A particle in a convex heptagon

The vertices are A(0, 0), B(2, 0), C(3, 1), D(3, 2), E(2, 3), F(1, 3) and G(0, 1). Bound the lowest eigenvalue λ of the continuum −∇² with hard walls.

Bounds are rounded outwards (lower ones down, upper ones up), and mean energies are rounded up. Gaps and errors come from the printed bounds.

Each side has a linear function d that vanishes on it, and a point's distance from it is d/|∇d|.

side | function | length | value at (3/2, 3/2) | length/distance
AB | d₁ = y | 2 | 3/2 | 4/3
BC | d₂ = y + 2 − x | √2 | 2 | 1
CD | d₃ = 3 − x | 1 | 3/2 | 2/3
DE | d₄ = 5 − x − y | √2 | 2 | 1
EF | d₅ = 3 − y | 1 | 3/2 | 2/3
FG | d₆ = 2x + 1 − y | √5 | 5/2 | 2
GA | d₇ = x | 1 | 3/2 | 2/3

The area is S = 7, the perimeter P = 10.064, and the last column adds up to Q = 7.3333. As 3d₂ + d₄ + 2d₆ = 13, the inradius is R ≤ 13/(3√2 + √2 + 2√5) ≤ 1.284. With j = 2.4048255… the first zero of J₀, the classical inequalities for convex regions give:

name | inequality | bound
Hersch | λ ≥ (π/2R)² | 1.496
Makai | λ ≥ (πP/4S)² | 1.275
Faber–Krahn | λ ≥ πj²/S | 2.595
Pólya–Szegő | λ ≤ j²Q/2S | 3.030
Pólya | λ ≤ (πP/2S)² | 5.101

Next, |∇ψ|² = (1/10)(∂xψ + 3∂yψ)² + (1/10)(3∂xψ − ∂yψ)². The longest chords in these directions are 1×(1, 3) (between F and A) and (6/7)×(3, −1) (between C and (3/7, 13/7)). On a chord t×v, the squared derivative along v costs at least π²/t², so λ ≥ π²(1/10 + 49/360) ≥ 2.330.

Barta's bound is the infimum of −∇²φ/φ for a positive φ. With φ = d₁^0.8 d₂^0.3 d₃^0.8 d₄^0.3 d₅^0.8 d₆^0.5 d₇^0.5 that ratio is

0.16/d₁² + 0.42/d₂² + 0.16/d₃² + 0.42/d₄² + 0.16/d₅² + 1.25/d₆² + 0.25/d₇² − 0.48/(d₁d₂) + 0.48/(d₁d₄) + 1.28/(d₁d₅) + 0.8/(d₁d₆) − 0.48/(d₂d₃) + 0.48/(d₂d₅) + 0.9/(d₂d₆) + 0.3/(d₂d₇) − 0.48/(d₃d₄) + 1.6/(d₃d₆) + 0.8/(d₃d₇) − 0.48/(d₄d₅) + 0.3/(d₄d₆) + 0.3/(d₄d₇) − 0.8/(d₅d₆) − 1/(d₆d₇).

Exact Bernstein coefficients on 15 triangles show it to be at least 1.88. At (1.8, 1.6), where d = (1.6, 1.8, 1.2, 1.6, 1.4, 3, 1.8), it is 1.893. This bound is below Faber–Krahn's.

Crouzeix–Raviart elements prove λ₂ ≥ 6.16, so Temple's bound is mean − variance/(6.16 − mean). The trial states are d₁d₂d₃d₄d₅d₆d₇ times a polynomial. The mean energy and variance below belong to the polynomial that is best for Temple, and Rayleigh's upper bound has its own.

degree | terms | mean | variance | Temple | Rayleigh | gap/Rayleigh | time
0 | 1 | 3.078 | 4.86 | 1.501 | 3.078 | 51% | 9 ms
1 | 3 | 2.971 | 4.31 | 1.619 | 2.962 | 45% | 10 ms
2 | 6 | 2.897 | 3.424 | 1.847 | 2.840 | 35% | 10 ms
4 | 15 | 2.8665 | 2.463 | 2.118 | 2.798 | 24% | 20 ms
6 | 28 | 2.842 | 1.786 | 2.303 | 2.788 | 17% | 40 ms
8 | 45 | 2.833 | 1.43 | 2.403 | 2.7842 | 14% | 60 ms

Lehmann–Goerisch with 806 quintic finite-element functions gives 2.781464 ≤ λ ≤ 2.781473. Measured from the latter, Temple's error at degree 8 is about 140 times Rayleigh's. At G, with 153.4°, ψ grows as r^1.17, but these polynomials as r².